Umbrella motion of the germyl anion

Let x measure the pyramidal distortion at Ge in the germyl anion (SMILES [GeH3-]), as mass-weighted distance from planarity along a relaxed path, in units of 1.5 √u Å. In cm⁻¹, on the whole line,

H = −7.49 d²/dx² + V, V = −24880x² + 12480x⁴.

V was fitted to CCSD(T)/def2-TZVPPD energies for |x| ≤ 1.1 (rms error 400 cm⁻¹); the rounded numbers define H. Bound the lowest even and odd levels, E₀ and E₁, and their difference δ. All claims are about this model, not about experiment.

Bounds, including derived ones and any figure marked "at most", are rounded outwards (lower ones down, upper ones up). Ratios and the percentage come from the printed numbers.

V has minima of −12400.1 at x = ±0.998, with harmonic quantum 1221. A tangent to V as a function of x² is an oscillator that lies under it:

V ≈ −12402 + 1.8752x² + 12480(x² − 0.99687)².

Dropping the last term gives E₀ ≥ −12399, from −12402.0 + √(7.49·1.8752). That falls short of the best upper bound below by 99.8% of the zero-point energy, 606.7. The tangent at x² = 0.9975 gives E₁ ≥ −12384, from −12417.7 + 3√(7.49·17.6).

Bazley and Fox keep part of what was dropped: R² ≥ RPR for any projector P. For that take

V = −28080 + 12560x² + 12480(x² − 1.5)².

Its oscillator has states |n⟩ at −28080 + 306.716(2n + 1), and R = x² − 1.5 has ⟨n|R|n⟩ = 0.01221(2n + 1) − 1.5 and ⟨n + 2|R|n⟩ = 0.01221√((n + 1)(n + 2)). The rest of V is 12480R². With P on the first N states of a given parity, only finitely many levels move. For N = 1, R|0⟩ = −1.488|0⟩ + 0.01727|2⟩, so the even block is

[−149, −321; −321, −26543],

with lowest eigenvalue at least −26547; the first unmoved even level is −25320. The smaller of the two bounds E₀, and is still below the tangent bound. Upper ends in the table are Ritz values in the same N + 1 states.

The width, and δ, are taken from the bounds on E₀ and E₁ before rounding.

N | E₀ | width of E₀ | δ | time
1 | [−26547, −1097] | 25000 | ≤ 25000 | 10 ms
9 | [−16788, −10394] | 6400 | ≤ 6100 | 20 ms
18 | [−11793.465, −11793.442] | 0.022 | ≤ 0.022 | 40 ms
27 | [−11793.44536, −11793.44535] | 1.6×10⁻⁸ | ≤ 1.5×10⁻⁸ | 50 ms
36 | [−11793.44536, −11793.44535] | 3.1×10⁻¹⁴ | ≤ 2.7×10⁻¹⁴ | 60 ms
45 | [−11793.44536, −11793.44535] | 3.4×10⁻²⁰ | [0.60×10⁻¹⁹, 1.02×10⁻¹⁹] | 100 ms
54 | [−11793.44536, −11793.44535] | 1.6×10⁻²⁶ | [7.30685×10⁻²⁰, 7.30686×10⁻²⁰] | 100 ms

The two brackets separate at N = 45. At N = 18 the lower bound on E₀ is off by at most 0.020 and the upper one by at most 0.0034. The last row also gives E₂ in [−10595.740, −10595.739] and E₃ in [−10595.740, −10595.739]. Since E₀ < V(0) = 0, the ground state of the germyl anion dips at planarity; the higher eigenvalues of the last row's matrices show that exactly 24 levels lie below the barrier. The splitting is 2.1905×10⁻⁹ to 2.1906×10⁻⁹ Hz. The semiclassical estimate 1221·exp(−50.069)/√(eπ) = 7.52×10⁻²⁰, with the barrier integral at the harmonic level, is 1.03 times δ.

With the same V and other masses, and R chosen afresh for each:

change | kinetic coefficient | N | E₀ | δ | lower end/7.30685×10⁻²⁰
D for H throughout | 3.89 | 70 | [−11962.2, −11962.1] | [4.7546×10⁻²⁹, 4.7548×10⁻²⁹] | 6.51×10⁻¹⁰
T for H throughout | 2.69 | 96 | [−12035.7, −12035.6] | [1.0641×10⁻³⁵, 1.0642×10⁻³⁵] | 1.46×10⁻¹⁶

Gaps and ratios use the printed bounds unless stated. Intermediate decimals and uncertified values are each rounded from full precision. The final bounds are the row N = 54, and the worked block is the row N = 1.